Weighted clusters for the SU(3) Heisenberg model on the bond-decorated PtS net, J = (1, 1)

SU(3) spins, each with three colours, sit on the infinite PtS net with an extra site on every bond. Its 3D cell has twelve sites (A1, A2, B1, B2, C1 to C8), and C3(0,1,0) is C3 shifted by (0,1,0) cells. Each cell's 16 bonds form two symmetry classes:
class 1, J₁ = 1: A1–C1, A1–C2, A1–C3(0,1,0), A1–C7, A2–C4, A2–C5, A2–C6, A2–C8 (making four-arm stars)
class 2, J₂ = 1: B1–C1, B1–C3, B1–C4, B1–C5(−1,0,0), B2–C2(0,0,−1), B2–C6(−1,0,0), B2–C7(0,−1,−1), B2–C8 (making four-arm stars)
H = Σ J Pᵢⱼ counts each bond once. Pᵢⱼ swaps two sites' colours. Bound the ground-state energy per site, e.

Bounds are rounded outwards (lower ones down, upper ones up). Gaps and percentages come from the printed numbers.

Let p₁, p₂ be the means of ⟨P⟩ over each class. Then e = (2/3)p₁ + (2/3)p₂. The contents of Young diagrams with at most three rows show 4p₁ ≥ −2 on a four-arm star (A1, C1, C2, C7, C3(0,1,0)) and 4p₂ ≥ −2 on a four-arm star (B1, C1, C3, C4, C5(−1,0,0)). Multiplying by 1/6 and 1/6 and summing gives e ≥ −0.6667.

Any state bounds e from above. These repeat a unit along the given cell vectors, perhaps with commuting or disjoint gates on top, so that interval arithmetic can evaluate them on the infinite lattice.
optimized unit | repeated by | e ≤
twelve unentangled spins | (1,0,0) (0,1,0) (0,0,1) | 10⁻⁶
two 6-site clusters | (1,0,0) (0,1,0) (0,0,1) | −0.4825
one 9-site, one 8-site and one 7-site cluster joined by seven 3-site gates | (1,1,0) (1,−1,0) (0,0,1) | −0.5391

For Anderson's cluster bound, spread one cell's total couplings, 8 for p₁ and 8 for p₂, over the matching terms in a cluster, to make an operator W. Averaged over its symmetry copies, ⟨W⟩ = 12e in the ground state, so e ≥ λ/12 for its lowest eigenvalue λ. The weights can be tuned, and other terms added with weights that cancel over equivalent places, since neither changes that average. These are five of 38 clusters tried with tuned weights, each the best trade-off of bound and simplicity in its size range, except IV, picked as a weaker contrast:
I, B1 with three of its four neighbours and one further site: B1, C1, C4, C5(−1,0,0), A1
II, C1 with its two neighbours and four further sites: C1, A1, B1, C2, C3(0,1,0), C4, C5(−1,0,0)
III, C1 with its two neighbours and six further sites: C1, A1, B1, C2, C3, C3(0,1,0), C7, C4, C5(−1,0,0)
IV, B1 with its four neighbours and four further sites: B1, C1, C3, C4, C5(−1,0,0), A1, A2, A1(0,−1,0), A2(−1,0,0)
V, C1 with its two neighbours and eight further sites: C1, A1, B1, C2, C3, C3(0,1,0), C7, B2(0,0,1), C4, C5(−1,0,0), A1(0,−1,0)

The table has certified lower bounds on e, with the number of free weights in brackets. The gap is from a row's best bound to the best trial state's energy, relative to 0.9835, that state's depth below the infinite-temperature energy 4/9.
cluster | sites | bonds by class | equal weights | tuned weights | added pair terms | added three-site terms | gap | seconds
I | 5 | 1+3 | −1.0766 | −1.0180 (1) | none free | none free | 49% | 0.2
II | 7 | 3+3 | −0.8805 | −0.8475 (3) | none free | none free | 31% | 0.3
III | 9 | 4+4 | −0.6623 | −0.6564 (5) | −0.6561 (10) | −0.6535 (20) | 12% | 1
IV | 9 | 4+4 | −0.8981 | none free | none free | none free | 37% | 0.1
V | 11 | 5+5 | −0.7729 | −0.6550 (7) | −0.6534 (23) | not run | 12% | 15
On V, tuned weights close 50% of the gap from −0.7729 and added pair terms 0.68%. The 7 sites of II beat the 9 of IV by 0.0506.

Number the sites of III from 1 to 9. Each row's terms share its weight evenly.
for | terms | equal weight | mean in a ground state of that W | tuned weight
p₁ | 1–2 | 2 | −0.207 | 2.36
p₁ | 2–4 | 2 | −0.680 | 1.88
p₁ | 2–6 | 2 | −0.606 | 1.88
p₁ | 2–7 | 2 | −0.493 | 1.88
p₂ | 1–3 | 2 | −0.207 | 2.36
p₂ | 3–5 | 2 | −0.522 | 1.88
p₂ | 3–8, 3–9 | 4 | −0.629 | 3.76
Equal weights let p₁ be −0.680 on 2–4 but −0.207 on the equivalent 1–2. Tuning gives these two terms the weights 1.9 and 2.4, and both means become −0.492 in a mixture of the tuned W's lowest states. For the Young diagrams [3,3,3], [4,3,2], [5,2,2], [4,4,1], [5,3,1], W's lowest levels are −7.8763, −7.8750, −7.7981, −6.8654, −6.7681, and no other sector goes below the least of them. With these rounded weights, interval Cholesky factorization proves W ≥ −7.8764, so e ≥ −0.6564.

The best lower bound is the table's entry for V with added pair terms, whose certificate isn't printed. So −0.6534 ≤ e ≤ −0.5391, which is 0.5391 to 0.6534 below the unentangled state's 0.
uncertified mean | optimum of cluster V | best trial state | difference × coefficient in e
p₁ | −0.4900 | −0.4094 | 0.0537
p₂ | −0.4900 | −0.3994 | 0.0604
The last column adds up to 0.1141, which differs from cluster V's gap of 0.1143 owing to rounding.

Retuning cluster III, without added terms, at other values of J₂ gives these bounds, beside its uncertified means:
J₂ | e ≥ | p₁ | p₂
0.25 | −0.4122 | −0.50 | −0.48
0.5 | −0.4930 | −0.50 | −0.49
0.75 | −0.5745 | −0.49 | −0.49
1.25 | −0.7386 | −0.49 | −0.49
1.5 | −0.8209 | −0.49 | −0.49
2 | −0.9859 | −0.49 | −0.50
Used as a trial state at another J₂, the original ground state has energy e + ((2/3)p₂)(J₂ − 1), which can't be below that row's bound. Since e ≤ −0.5391, J₂ = 2 gives p₂ ≥ (−0.9859 + 0.5391)/(2/3) ≥ −0.671 and J₂ = 0.25 gives p₂ ≤ (−0.4122 + 0.5391)/(−0.5) ≤ −0.253.